Replacing the long-range repulsion in a 13-dot piece of the square lattice by a short-range lower bound

The dots, with one orbital each, lie on a square grid:

 1   2   3   4   5
 6   7   8   9  10  11
                12  13

The 17 nearest-neighbour bonds are 1–2–3–4–5, 6–7–8–9–10–11, 12–13, 1–6, 2–7, 3–8, 4–9, 5–10, 10–12 and 11–13. The Hamiltonian is H = −t Σ hᵢⱼ + U Σ nᵢ↑nᵢ↓ + Σ Vᵢⱼnᵢnⱼ, where hᵢⱼ = Σσ (c†ᵢσ cⱼσ + h.c.) hops along a bond. Here t = 1 and U = 6, so energies are in units of t. The last sum has each pair of dots once. At r spacings apart, Vᵢⱼ is 2/r rounded to 0.01.

E₀ is the lowest energy of this finite extended Hubbard model with three electrons. How much of the repulsion can a short-range model keep, while staying below it as an operator?

Bounds are rounded outwards (lower ones down, upper ones up), and the uniform repulsion W is rounded down. Errors come from the printed numbers.

Up to one-body terms the repulsion is ½Σᵢⱼ Vᵢⱼnᵢnⱼ, with Vᵢᵢ = U. Some of its rows are:
dot 1: 6.00, 2.00, 1.00, 0.67, 0.50, 2.00, 1.41, 0.89, 0.63, 0.49, 0.39, 0.45, 0.37
dot 2: 2.00, 6.00, 2.00, 1.00, 0.67, 1.41, 2.00, 1.41, 0.89, 0.63, 0.49, 0.55, 0.45
dot 3: 1.00, 2.00, 6.00, 2.00, 1.00, 0.89, 1.41, 2.00, 1.41, 0.89, 0.63, 0.71, 0.55
dot 4: 0.67, 1.00, 2.00, 6.00, 2.00, 0.63, 0.89, 1.41, 2.00, 1.41, 0.89, 0.89, 0.71
dot 5: 0.50, 0.67, 1.00, 2.00, 6.00, 0.49, 0.63, 0.89, 1.41, 2.00, 1.41, 1.00, 0.89
dot 6: 2.00, 1.41, 0.89, 0.63, 0.49, 6.00, 2.00, 1.00, 0.67, 0.50, 0.40, 0.49, 0.39

Put xᵢ = nᵢ − ρᵢ, with ρ = (0.24, 0.27, 0.23, 0.23, 0.13, 0.24, 0.26, 0.21, 0.2, 0.29, 0.24, 0.2, 0.26) rounded from the density of H's numerical ground state, so that Σxᵢ = 0; all eigenvalues below are on such neutral vectors. If V − W is positive semidefinite on them, dropping ½x·(V − W)x can only lower the energy. This is Onsager's argument, and it leaves the repulsion W and a one-body potential. The simpler model's ground state, tried in the full H, also gives an upper bound. A uniform on-site W can be as large as V's least eigenvalue, 3.076, whose charge pattern is (0.17, −0.33, 0.39, −0.35, 0.20, −0.19, 0.34, −0.41, 0.37, −0.29, 0.09, 0.07, −0.05). With W = 3.07, the dropped term's mean in H's numerical ground state is spread over V's eigenvectors as follows.

eigenvalue v | ⟨x²⟩ along it | ½(v − 3.07)⟨x²⟩
3.076 | 0.2285 | 0.001
3.300 | 0.2471 | 0.028
3.477 | 0.2315 | 0.047
3.695 | 0.2190 | 0.068
3.888 | 0.2234 | 0.091
4.224 | 0.2116 | 0.122
4.392 | 0.2417 | 0.160
4.713 | 0.2139 | 0.176
5.121 | 0.2070 | 0.212
5.633 | 0.1685 | 0.216
7.251 | 0.1029 | 0.215
10.092 | 0.0511 | 0.179

A small semidefinite program then chooses, for each of three ranges, a W that is positive semidefinite on neutral vectors and makes that mean nearly least, and V − W ⪰ 0 is checked exactly after rounding. The longest-ranged W is not shown. The table has each entry where some W isn't 0.

dot or pair | V | W on-site | W up to one bond
1 | 6.00 | 3.87 | 4.86
2 | 6.00 | 2.55 | 4.08
3 | 6.00 | 3.44 | 4.49
4 | 6.00 | 2.56 | 4.07
5 | 6.00 | 3.97 | 4.17
6 | 6.00 | 3.05 | 4.89
7 | 6.00 | 3.37 | 4.03
8 | 6.00 | 2.51 | 4.39
9 | 6.00 | 3.49 | 3.79
10 | 6.00 | 2.67 | 3.93
11 | 6.00 | 3.85 | 4.22
12 | 6.00 | 3.83 | 4.28
13 | 6.00 | 3.13 | 4.82
1–2 | 2.00 | 0 | 0.60
1–6 | 2.00 | 0 | 0.99
2–3 | 2.00 | 0 | 0.69
2–7 | 2.00 | 0 | 0.16
3–4 | 2.00 | 0 | 0.67
3–8 | 2.00 | 0 | 0.66
4–5 | 2.00 | 0 | 0.56
4–9 | 2.00 | 0 | 0.29
5–10 | 2.00 | 0 | 0.42
6–7 | 2.00 | 0 | 0.65
7–8 | 2.00 | 0 | 0.67
8–9 | 2.00 | 0 | 0.53
9–10 | 2.00 | 0 | 0.47
10–11 | 2.00 | 0 | 0.25
10–12 | 2.00 | 0 | 0.38
11–13 | 2.00 | 0 | 0.68
12–13 | 2.00 | 0 | 0.73

Each interacting model's energy is certified by Cholesky factorization in every spin sector, in about 0.2 s. The best determinant found gives −4.399, which is 0.203 above the last row's upper bound. Errors are measured from that bound, as shares of this correlation energy.

W | largest eigenvalue of V − W | dropped term's mean in H's state | Σ⟨nᵢ↑nᵢ↓⟩ in the simpler model | E₀ ≥ | E₀ ≤ | lower bound's error
none (Hartree) | 10.09 | 5.118 | 0.15 | −10.046 | −4.009 | 2682%
uniform on-site | 7.02 | 1.515 | 0.06 | −6.218 | −4.469 | 796%
on-site | 6.83 | 1.343 | 0.06 | −6.050 | −4.462 | 713%
up to one bond | 4.55 | 0.430 | 0.04 | −5.068 | −4.558 | 230%
up to two bonds | 2.34 | 0.167 | 0.03 | −4.774 | −4.596 | 85%
all of V | 0.00 | 0.000 | 0.03 | −4.603 | −4.602 | –

Cutting V off in the fluctuations x, while keeping the one-body potential, isn't safe. Taking U alone or U and the bonds' Vᵢⱼ as W leaves least eigenvalues of −2.92 and −2.42 in V − W, and gives energies of about −2.743 and −4.047, both above E₀.